Boundary terms in a cluster bound for the pair-hopping model on a chain with four-rings and four sites per cell at n = 1

Spin-½ electrons move on an infinite one-dimensional lattice with sites A, B, C and D in each cell. Each cell's bonds, with the far end's cell offset in brackets, are of four types:
  α: A–D
  β: B–C, C–B(1)
  γ: B–D
  δ: B–D(1), D–B(1)
Coordination numbers are 1 for A, 5 for B, 2 for C, and 4 for D.

  H = Σ_bonds [−t T_ij − W P_ij] + Σ_sites (U/2) q_i²,

with T_ij = Σ_σ (c†_iσ c_jσ + h.c.), q_i = n_i − 1 and P_ij = c†_i↑ c†_i↓ c_j↓ c_j↑ + h.c. Here t = 1, W = 1 and U = −2. There is n = 1 electron per site, and e is the ground-state energy per site.

Take the cluster A0 B0 C0 D0 B1, with sites numbered 1 to 5 in that order. Sites are named by position, so B1 is site B of cell 1. Which equalities between the means of equivalent operators raise its lower bound on e most, starting from equal weights?

Bounds are rounded outwards (lower ones down, upper ones up). Gaps and percentages come from the printed numbers.

Averaging a ground state over the lattice's symmetries keeps its energy and gives equivalent terms equal means. So if a cluster operator h has the same total coefficient, for each type of term, as one cell of H, then 4e = ⟨h⟩, which is at least the lowest level λ of h over all sectors of particle number and Sᶻ. Particle–hole symmetry makes a chemical potential unnecessary. A cluster's means refer to the lowest state of h, or to a mixture if there are several. The cluster has the bonds α 14, β 23 35, γ 24, δ 45. Equal weights give
  h = −(T_14 + T_23 + T_24 + T_35) − 2 T_45 − (q_1² + q_3² + q_4²) − 0.5(q_2² + q_5²) − (P_14 + P_23 + P_24 + P_35) − 2 P_45,
and e ≥ −2.8822. The largest sector has 100 states. Some of the means that should agree are (uncertified)
  q_2² 0.830, q_5² 0.750;
  T_23 1.299, T_35 0.396;
  P_23 0.709, P_35 0.288.

Upper bounds come from trial states. Uncorrelated sites, filled at random so as to minimize just the on-site terms, have energy −1. A BCS state (on-site pair amplitudes up to 0.42) gives e ≤ −2.2951. Matrix-product states of bond dimension 16, 40 and 100 give e ≤ −2.3297, −2.3833 and −2.3940. A gap is the distance from a lower bound to −2.3940, relative to the energy −1 + 2.3940 = 1.3940 gained over the uncorrelated sites.

If operators F and G are equivalent in the lattice, a multiple of F − G may be added to h, and the best one forces ⟨F⟩ = ⟨G⟩. We write S_i for the spin at i, X_ij = Σ_σ (c†_iσ c_jσ + h.c.)(n_i,−σ − ½) and Y_ij = Σ_σ (c†_iσ c_jσ + h.c.)(n_i,−σ − n_j,−σ)². For the five types of operator whose means disagree most, among simple ones on up to three orbitals, imposing just the most violated relation gives
  Y_23 − Y_35, with mean 0.933: e ≥ −2.8444;
  T_23 − T_35, with mean 0.903: e ≥ −2.8498;
  q_5² T_23 − q_2² T_35, with mean 0.568: e ≥ −2.8629;
  q_3 q_5 − q_2 q_3, with mean 0.483: e ≥ −2.8401;
  P_23 − P_35, with mean 0.421: e ≥ −2.8273.
Each step below makes such trials and keeps the best, reoptimizing all coefficients. An arrow is a translation, and ~ another symmetry.
step | F | G | their sites | ⟨F⟩, ⟨G⟩ before | both after | lower bound | its rise as a share of the starting gap
1 | P_23 | P_35 | B0 C0 ~ C0 B1 | 0.709, 0.288 | 0.493 | −2.8273 | 11%
2 | q_2² q_3² | q_3² q_5² | B0 C0 ~ C0 B1 | 0.777, 0.683 | 0.709 | −2.8045 | 4.7%
3 | Y_23 | Y_35 | B0 C0 ~ C0 B1 | 0.948, 0.618 | 0.769 | −2.7985 | 1.2%
4 | X_52 | X_25 | B1 B0 ~ B0 B1 | −0.117, −0.150 | −0.126 | −2.7950 | 0.7%
5 | q_5² S_2·S_3 | q_2² S_3·S_5 | B1 B0 C0 ~ B0 C0 B1 | −0.046, −0.050 | −0.047 | −2.7943 | 0.1%
6 | q_2 q_3 | q_3 q_5 | B0 C0 ~ C0 B1 | −0.365, −0.377 | −0.377 | −2.7938 | 0.1%
7 | q_5² T_23 | q_2² T_35 | B1 B0 C0 ~ B0 C0 B1 | 0.696, 0.687 | 0.691 | −2.7937 | 0.02%

At step 2 the largest mismatch, 0.333 between Y_23 and Y_35, would have gained 0.0063, against 0.0228 for the one kept. Steps 2, 3, 4, 5, 6 and 7 bring in operators that h did not contain. Rounded to three decimals, the final certificate adds to h
  0.746(P_23 − P_35) + 0.899(q_2² q_3² − q_3² q_5²) + 0.292(Y_23 − Y_35) + 0.869(X_52 − X_25) + 2.143(q_5² S_2·S_3 − q_2² S_3·S_5) + 0.31(q_2 q_3 − q_3 q_5) + 0.13(q_5² T_23 − q_2² T_35).
With 0, 1, 2, … electrons the lowest levels are about −4.00, −5.99, −9.65, −10.39, −11.175, −11.174, −11.175, −10.39, −9.65, −5.99, −4.00. The proved minimum gives e ≥ −11.1746/4 ≥ −2.7937.

Optimizing the weights of H's terms imposes 3 relations and gives −2.8000. Whole families add to that:
family | more relations | lower bound | share of that gap closed
+ X_ij | 1 | −2.7948 | 1.3%
+ Y_ij | 1 | −2.7968 | 0.8%
+ S_i·S_j | 1 | −2.7980 | 0.5%
+ q_i² q_j² | 1 | −2.7990 | 0.2%
+ q_i q_j | 1 | −2.7992 | 0.2%
+ q_k² S_i·S_j | 1 | −2.7992 | 0.2%
+ q_k² T_ij | 1 | −2.7996 | 0.1%
+ the families on up to two orbitals together | 5 | −2.7935 | 1.6%
+ the families on up to three orbitals together | 7 | −2.7934 | 1.6%
The single families' largest mismatches at the optimized weights are X_52 −0.116 against X_25 −0.156; Y_23 0.801 against Y_35 0.751; S_3·S_5 −0.049 against S_2·S_3 −0.056; q_2² q_3² 0.724 against q_3² q_5² 0.716; q_2 q_3 −0.361 against q_3 q_5 −0.379; q_2² S_3·S_5 −0.047 against q_5² S_2·S_3 −0.052; q_2² T_35 0.716 against q_5² T_23 0.697.
The last row took <0.1 s from a warm start, and the seven chosen relations reach 99.7% of its gain over their starting point.

The gap 0.3994 of the best bound splits among the terms of H by the difference of their uncertified means:
term | coefficient per site | mean in the bound | in the best trial state | part of the gap
q_i² on A | −0.25 | 0.9073 | 0.8648 | 0.0106
q_i² on B | −0.25 | 0.7930 | 0.7996 | −0.0017
q_i² on C | −0.25 | 0.8342 | 0.8649 | −0.0077
q_i² on D | −0.25 | 0.7541 | 0.7987 | −0.0112
T_ij on α bonds | −0.25 | 0.8204 | 1.1595 | −0.0848
P_ij on α bonds | −0.25 | 0.4058 | 0.6175 | −0.0529
T_ij on β bonds | −0.5 | 0.8076 | 0.7241 | 0.0418
P_ij on β bonds | −0.5 | 0.5012 | 0.4381 | 0.0316
T_ij on γ bonds | −0.25 | 0.6401 | 0.3964 | 0.0609
P_ij on γ bonds | −0.25 | 0.3592 | 0.2845 | 0.0187
T_ij on δ bonds | −0.5 | 1.0469 | 0.4553 | 0.2958
P_ij on δ bonds | −0.5 | 0.4741 | 0.2777 | 0.0982
These approximate parts add up to 0.3993.

Result: −2.7934 ≤ e ≤ −2.3940, a gap of 29%. The lower bound comes from adding the families on up to three orbitals together, by a separate certificate that is not shown. The best mean-field energy found, −2.2951, is too high by 0.0989 to 0.4983.